Li₃Be¹²⁺ as a rhombus: a lower bound from the local energy of a combination of Slater functions

An electron moves around these fixed nuclei, with positions (x, y, z) in bohr:
  1: charge 4 at (0.518, 0, 0)
  2: charge 3 at (−0.874, 0, 0)
  3: charge 3 at (−0.178, 0.4, 0)
  4: charge 3 at (−0.178, −0.4, 0)
E is the ground-state energy. In atomic units, without the constant repulsion between the nuclei, H = −∇²/2 + V, where V is the sum over the nuclei of −(charge)/(distance from the nucleus). Write Δ for ∇².
A variational calculation with many Gaussians gives E ≈ −19.33 (computed). The task is to prove a lower bound without a basis set.

Terms that are alike share a coefficient, and are written as sums:
  Σ is over all the nuclei
  Σ_B is over nucleus 2
  Σ_C is over nuclei 3 and 4
  Σ_K is over the pairs (1, 3) and (1, 4), 0.80 apart
  Σ_L is over the pairs (2, 3) and (2, 4), 0.80 apart
  Σ_M is over the pair (3, 4), 0.80 apart
Inside a sum, a is the electron's distance from the first nucleus and b from the second. So |∇a| = 1 and Δa = 2/a, and c = ∇a·∇b is the cosine of the angle between the directions to the two nuclei. Also r² = x² + y² + z².

For a positive function P, which may have cusps but no kink across a surface, the local energy of φ = P is
  W = Hφ/φ = V − ΔP/(2P).
For any state ψ, integration by parts gives ⟨ψ|H − W|ψ⟩ = ∫|∇ψ − ψ∇φ/φ|²/2 ≥ 0, so E ≥ inf W (Barta's inequality). If P is a linear combination of fixed functions, W ≥ a given bound is one linear constraint on the coefficients for each point, so the best bound comes from linear programs, and needs no integrals. Only a few constraints are active. Adding a multiple of f to P changes W at the rate ((V − W)f − Δf/2)/P. The sum of these rates, weighted by the active constraints' Lagrange multipliers, is the rate at which the best bound starts to change, so it gives the coefficient's sign. The exception is an f that outgrows P far away, as a negative coefficient would then make P negative. Limits are for ε → 0⁺. Where W diverges, the constraint is that its leading coefficient is not negative, and the rates are those of that coefficient. The rates use the printed coefficients. Multipliers and optimized values are only computed. The multipliers add up to 1, apart from those where W diverges, and negligible ones are left out. “Proved” means that P > 0 and W ≥ the bound were verified for all configurations by interval arithmetic on boxes, with 1/r as a coordinate far away, and with each pole bounded through its coefficient. Proved bounds are rounded down, and the gaps and their percentages come from the bounds and E as printed.

Far away, W tends to −k²/2 if P falls off as exp(−kr), so the bound can only approach E if k ≤ √(−2E) ≈ 6.22. Start with equal orbitals on all the nuclei, P = Σ(exp(−5.9a)). At a nucleus, W has a pole with coefficient 5.9/P minus the charge. For one nucleus of each kind:
  nucleus 1: P ≈ 1.018, coefficient 1.796
  nucleus 2: P ≈ 1.018, coefficient 2.796
  nucleus 3: P ≈ 1.026, coefficient 2.750
No pole is negative, and E ≥ −29.7 is proved, which leaves a gap of 10 to the computed E. W is lowest at (0.06, 0, 0), 0.46 from nucleus 1, which is constraint (1).

Each new term comes from a scan of simple ones, with exponents and constants sized from the variational calculation. Every candidate in turn is added, with all the coefficients roughly optimized, and is set aside if that fails or makes them very large. One of the rest is picked by how close its bound comes to the computed E, with a penalty for a long formula. The other candidates shown are sampled afterwards, favouring those that gain, but leaving out any that beat it or nearly tie. Pairs of the candidates shown are tried too, though some may be skipped. A pair is kept only if it looks clearly better than those tried that include the term picked and have no tiny coefficient. The search also tries dropping a term that it added earlier. These tries are reported only when they are adopted.

Round 1. About 120 candidates are tried for a term βf, including these:
  f = exp(−5.9√(0.2 + r²)), Δf = (34.81r²/(0.2 + r²) + 5.9r²/((0.2 + r²)√(0.2 + r²)) − 17.7/√(0.2 + r²)) exp(−5.9√(0.2 + r²)).
  f = Σ_C(a² exp(−5.9a)), Δf = Σ_C((6 − 35.4a + 34.81a²) exp(−5.9a)). It outgrows P far away, so β ≥ 0.
  f = Σ_B(exp(−5.9a)/(1 + a)), Δf = Σ_B((−11.8/(a(1 + a)) + 34.81/(1 + a) − 2/(a(1 + a)²) + 11.8/(1 + a)² + 2/(1 + a)³) exp(−5.9a)).
  f = exp(−5.9√(0.5 + r²)), Δf = (34.81r²/(0.5 + r²) + 5.9r²/((0.5 + r²)√(0.5 + r²)) − 17.7/√(0.5 + r²)) exp(−5.9√(0.5 + r²)).
  f = Σ_B(exp(−5.9a)/(0.3 + a)), Δf = Σ_B((−11.8/(a(0.3 + a)) + 34.81/(0.3 + a) − 2/(a(0.3 + a)²) + 11.8/(0.3 + a)² + 2/(0.3 + a)³) exp(−5.9a)).
With all the coefficients optimized again:
  f | rate at (1) | best β | bound
  exp(−5.9√(0.2 + r²)) | 8.4 | 13 | −25.4
  Σ_C(a² exp(−5.9a)) | 1.6 | 9.3 | −25.1
  Σ_B(exp(−5.9a)/(1 + a)) | −0.095 | no gain (meaning under about 1% of what is left to gain)
  exp(−5.9√(0.5 + r²)) | 1.3 | 38 | −24.1
  Σ_B(exp(−5.9a)/(0.3 + a)) | −0.18 | no gain
Keep exp(−5.9√(0.5 + r²)), so that P = Σ(exp(−5.9a)) + β exp(−5.9√(0.5 + r²)).
With β = 38, E ≥ −24.2 is proved, which leaves a gap of 4.9.
At the optimum, the active constraints are:
  (1) (−0.57, 0.16, 0), 0.34 from nucleus 2: multiplier 0.8
  (2) (0.37, 0, 0), 0.15 from nucleus 1: multiplier 0.2

Round 2. About 110 candidates are tried for a term γf, including these:
  f = x² exp(−5.9√(0.5 + r²))/(0.5 + r²), Δf = (2/(0.5 + r²) − 41.3x²/((0.5 + r²)√(0.5 + r²)) − 14x²/(0.5 + r²)² + 34.81r²x²/(0.5 + r²)² + 29.5r²x²/((0.5 + r²)²√(0.5 + r²)) + 8r²x²/(0.5 + r²)³) exp(−5.9√(0.5 + r²)).
  f = Σ_B(a exp(−5.9a)), Δf = Σ_B((2/a − 23.6 + 34.81a) exp(−5.9a)). It outgrows P far away, so γ ≥ 0.
  f = Σ_B(exp(−10a)), Δf = Σ_B((100 − 20/a) exp(−10a)).
  f = Σ_L((a − b)² exp(−2.95a − 2.95b)), Δf = Σ_L((4(a − b)/a − 5.9(a − b)²/a − 4(a − b)/b − 5.9(a − b)²/b + 4(1 − c) + 17.405(1 + c)(a − b)²) exp(−2.95a − 2.95b)).
  f = Σ_K(ab exp(−2.95a − 2.95b)), Δf = Σ_K((2a/b + 2b/a − 5.9a(2 + c) − 5.9b(2 + c) + 2c + 17.405ab(1 + c)) exp(−2.95a − 2.95b)). It outgrows P far away, so γ ≥ 0.
With all the coefficients optimized again:
  f | rates at (1), (2) | weighted sum | best γ | bound
  x² exp(−5.9√(0.5 + r²))/(0.5 + r²) | 0.055, 0.015 | 0.047 | 48 | −22.2
  Σ_B(a exp(−5.9a)) | 1.1, −0.023 | 0.88 | 2.8 | −23.3
  Σ_B(exp(−10a)) | −1.7, −0.00028 | −1.4 | −0.39 | −23.7
  Σ_L((a − b)² exp(−2.95a − 2.95b)) | −0.95, −0.061 | −0.77 | −3.9 | −22.8
  Σ_K(ab exp(−2.95a − 2.95b)) | 0.059, −0.59 | −0.071 | no gain
Keep x² exp(−5.9√(0.5 + r²))/(0.5 + r²), so that P = Σ(exp(−5.9a)) + β exp(−5.9√(0.5 + r²)) + γx² exp(−5.9√(0.5 + r²))/(0.5 + r²).
With γ = 50 and β = 25, E ≥ −22.3 is proved, which leaves a gap of 3.0.
At the optimum, the active constraints are:
  (1) (0.02, 0.24, 0), 0.25 from nucleus 3: multiplier 0.37
  (2) (0.373, 0, 0), 0.15 from nucleus 1: multiplier 0.32
  (3) (−0.62, 0.27, 0), 0.37 from nucleus 2: multiplier 0.31

Round 3. So far k = 5.9. Try other values in P = Σ(exp(−ka)) + β exp(−k√(0.5 + r²)) + γx² exp(−k√(0.5 + r²))/(0.5 + r²), optimizing the coefficients for each:
  k = 4.4: −23.702
  k = 4.9: −22.797
  k = 5.4: −22.357
  k = 5.8: −22.157
  k = 5.9: −22.162
  k = 6.2: −22.321
Keep k = 5.8, so that P = Σ(exp(−5.8a)) + β exp(−5.8√(0.5 + r²)) + γx² exp(−5.8√(0.5 + r²))/(0.5 + r²).
With γ = 40 and β = 22, E ≥ −22.3 is proved, which leaves a gap of 3.0.
At the optimum, the active constraints are:
  (1) (0.363, 0, 0), 0.16 from nucleus 1: multiplier 0.4
  (2) (0.02, 0.23, 0), 0.26 from nucleus 3: multiplier 0.37
  (3) (−0.6, 0.25, 0), 0.37 from nucleus 2: multiplier 0.23

Round 4. About 110 candidates are tried for a term δf, including these:
  f = Σ_K(exp(−5a − 5b)), Δf = Σ_K((−10/a − 10/b + 50 + 50c) exp(−5a − 5b)).
  f = Σ_B(a³ exp(−5.8a)), Δf = Σ_B((12a − 46.4a² + 33.64a³) exp(−5.8a)). It outgrows P far away, so δ ≥ 0.
  f = Σ_C(a² exp(−20a)), Δf = Σ_C((6 − 120a + 400a²) exp(−20a)).
  f = Σ_M(b exp(−5.8a) + a exp(−5.8b)), Δf = Σ_M((2/b − 11.6b/a + 33.64b − 11.6c) exp(−5.8a) + (2/a − 11.6a/b + 33.64a − 11.6c) exp(−5.8b)). It outgrows P far away, so δ ≥ 0.
With all the coefficients optimized again:
  f | rates at (1), (2), (3) | weighted sum | best δ | bound
  Σ_K(exp(−5a − 5b)) | 0.84, 0.62, −0.037 | 0.56 | 3.1 | −21.41
  Σ_B(a³ exp(−5.8a)) | −0.033, −0.020, 0.036 | −0.012 | no gain
  Σ_C(a² exp(−20a)) | −0.00023, −0.012, −0.0061 | −0.0059 | −20 | −22.06
  Σ_M(b exp(−5.8a) + a exp(−5.8b)) | −0.83, −1.6, −0.80 | −1.1 | no gain
Keep Σ_K(exp(−5a − 5b)), so that P = Σ(exp(−5.8a)) + β exp(−5.8√(0.5 + r²)) + γx² exp(−5.8√(0.5 + r²))/(0.5 + r²) + δ Σ_K(exp(−5a − 5b)).
With δ = 3, γ = 67 and β = 29, E ≥ −21.5 is proved, which leaves a gap of 2.2.
At the optimum, the active constraints are:
  (1) (−0.64, 0.25, 0), 0.34 from nucleus 2: multiplier 0.46
  (2) (−0.03, 0.34, 0.26), 0.31 from nucleus 3: multiplier 0.37
  (3) (0.48, 0, 0.12), 0.13 from nucleus 1: multiplier 0.17

Round 5. About 110 candidates are tried for a term ηf, including these:
  f = Σ_C(exp(−5.8a)/(0.3 + a)), Δf = Σ_C((−11.6/(a(0.3 + a)) + 33.64/(0.3 + a) − 2/(a(0.3 + a)²) + 11.6/(0.3 + a)² + 2/(0.3 + a)³) exp(−5.8a)).
  f = Σ_L((a − b) exp(−5.8a)), Δf = Σ_L((2/a − 11.6(a − b)/a − 2/b + 11.6(c − 1) + 33.64(a − b)) exp(−5.8a)).
  f = z² exp(−5.8√(0.5 + r²))/(0.5 + r²), Δf = (2/(0.5 + r²) − 40.6z²/((0.5 + r²)√(0.5 + r²)) − 14z²/(0.5 + r²)² + 33.64r²z²/(0.5 + r²)² + 29r²z²/((0.5 + r²)²√(0.5 + r²)) + 8r²z²/(0.5 + r²)³) exp(−5.8√(0.5 + r²)).
  f = z² exp(−5.8√(0.2 + r²))/(0.2 + r²), Δf = (2/(0.2 + r²) − 40.6z²/((0.2 + r²)√(0.2 + r²)) − 14z²/(0.2 + r²)² + 33.64r²z²/(0.2 + r²)² + 29r²z²/((0.2 + r²)²√(0.2 + r²)) + 8r²z²/(0.2 + r²)³) exp(−5.8√(0.2 + r²)).
With all the coefficients optimized again:
  f | rates at (1), (2), (3) | weighted sum | best η | bound
  Σ_C(exp(−5.8a)/(0.3 + a)) | −2.6, −3.8, −0.78 | −2.7 | −0.10 | −21.12
  Σ_L((a − b) exp(−5.8a)) | 4.6, −0.019, −0.015 | 2.1 | 0.39 | −21.03
  z² exp(−5.8√(0.5 + r²))/(0.5 + r²) | −0.00852, 0.0142, −0.0100 | −0.00037 | no gain
  z² exp(−5.8√(0.2 + r²))/(0.2 + r²) | −0.032, 0.11, −0.052 | 0.017 | no gain
Keep Σ_L((a − b) exp(−5.8a)), so that P = Σ(exp(−5.8a)) + β exp(−5.8√(0.5 + r²)) + γx² exp(−5.8√(0.5 + r²))/(0.5 + r²) + δ Σ_K(exp(−5a − 5b)) + η Σ_L((a − b) exp(−5.8a)).
With η = 0.3, δ = 3, γ = 42 and β = 26, E ≥ −21.06 is proved, which leaves a gap of 1.7.

Round 6. About 110 candidates are tried for a term ζf, including these:
  f = Σ_M(exp(−4.64a − 1.16b) + exp(−1.16a − 4.64b)), Δf = Σ_M((−9.28/a − 2.32/b + 1.3456(17 + 8c)) exp(−4.64a − 1.16b) + (−2.32/a − 9.28/b + 1.3456(17 + 8c)) exp(−1.16a − 4.64b)).
  f = Σ_C(a exp(−20a)), Δf = Σ_C((2/a − 80 + 400a) exp(−20a)).
  f = y² exp(−5.8√(0.2 + r²))/(0.2 + r²), Δf = (2/(0.2 + r²) − 40.6y²/((0.2 + r²)√(0.2 + r²)) − 14y²/(0.2 + r²)² + 33.64r²y²/(0.2 + r²)² + 29r²y²/((0.2 + r²)²√(0.2 + r²)) + 8r²y²/(0.2 + r²)³) exp(−5.8√(0.2 + r²)).
  f = Σ_C(exp(−5.8a)/(0.3 + a)).
  f = Σ_C(exp(−5.8a)/(1 + a)), Δf = Σ_C((−11.6/(a(1 + a)) + 33.64/(1 + a) − 2/(a(1 + a)²) + 11.6/(1 + a)² + 2/(1 + a)³) exp(−5.8a)).
With all the coefficients optimized again:
  f | best ζ | bound
  Σ_M(exp(−4.64a − 1.16b) + exp(−1.16a − 4.64b)) | 0.075 | −20.97
  Σ_C(a exp(−20a)) | −5.2 | −20.79
  y² exp(−5.8√(0.2 + r²))/(0.2 + r²) | 0.72 | −21.01
  Σ_C(exp(−5.8a)/(0.3 + a)) | −0.11 | −20.66
  Σ_C(exp(−5.8a)/(1 + a)) | −0.26 | −20.94
Keep Σ_C(exp(−5.8a)/(0.3 + a)), so that P = Σ(exp(−5.8a)) + β exp(−5.8√(0.5 + r²)) + γx² exp(−5.8√(0.5 + r²))/(0.5 + r²) + δ Σ_K(exp(−5a − 5b)) + η Σ_L((a − b) exp(−5.8a)) + ζ Σ_C(exp(−5.8a)/(0.3 + a)).
With ζ = −0.11, η = 0.3, δ = 3, γ = 37 and β = 21.3, E ≥ −20.7 is proved, which leaves a gap of 1.4.

In all, P = Σ(exp(−5.8a)) + 21.3 exp(−5.8√(0.5 + r²)) + 37x² exp(−5.8√(0.5 + r²))/(0.5 + r²) + 3 Σ_K(exp(−5a − 5b)) + 0.3 Σ_L((a − b) exp(−5.8a)) − 0.11 Σ_C(exp(−5.8a)/(0.3 + a))
gives E ≥ −20.7. The gap is 7.1% of the binding energy, −E.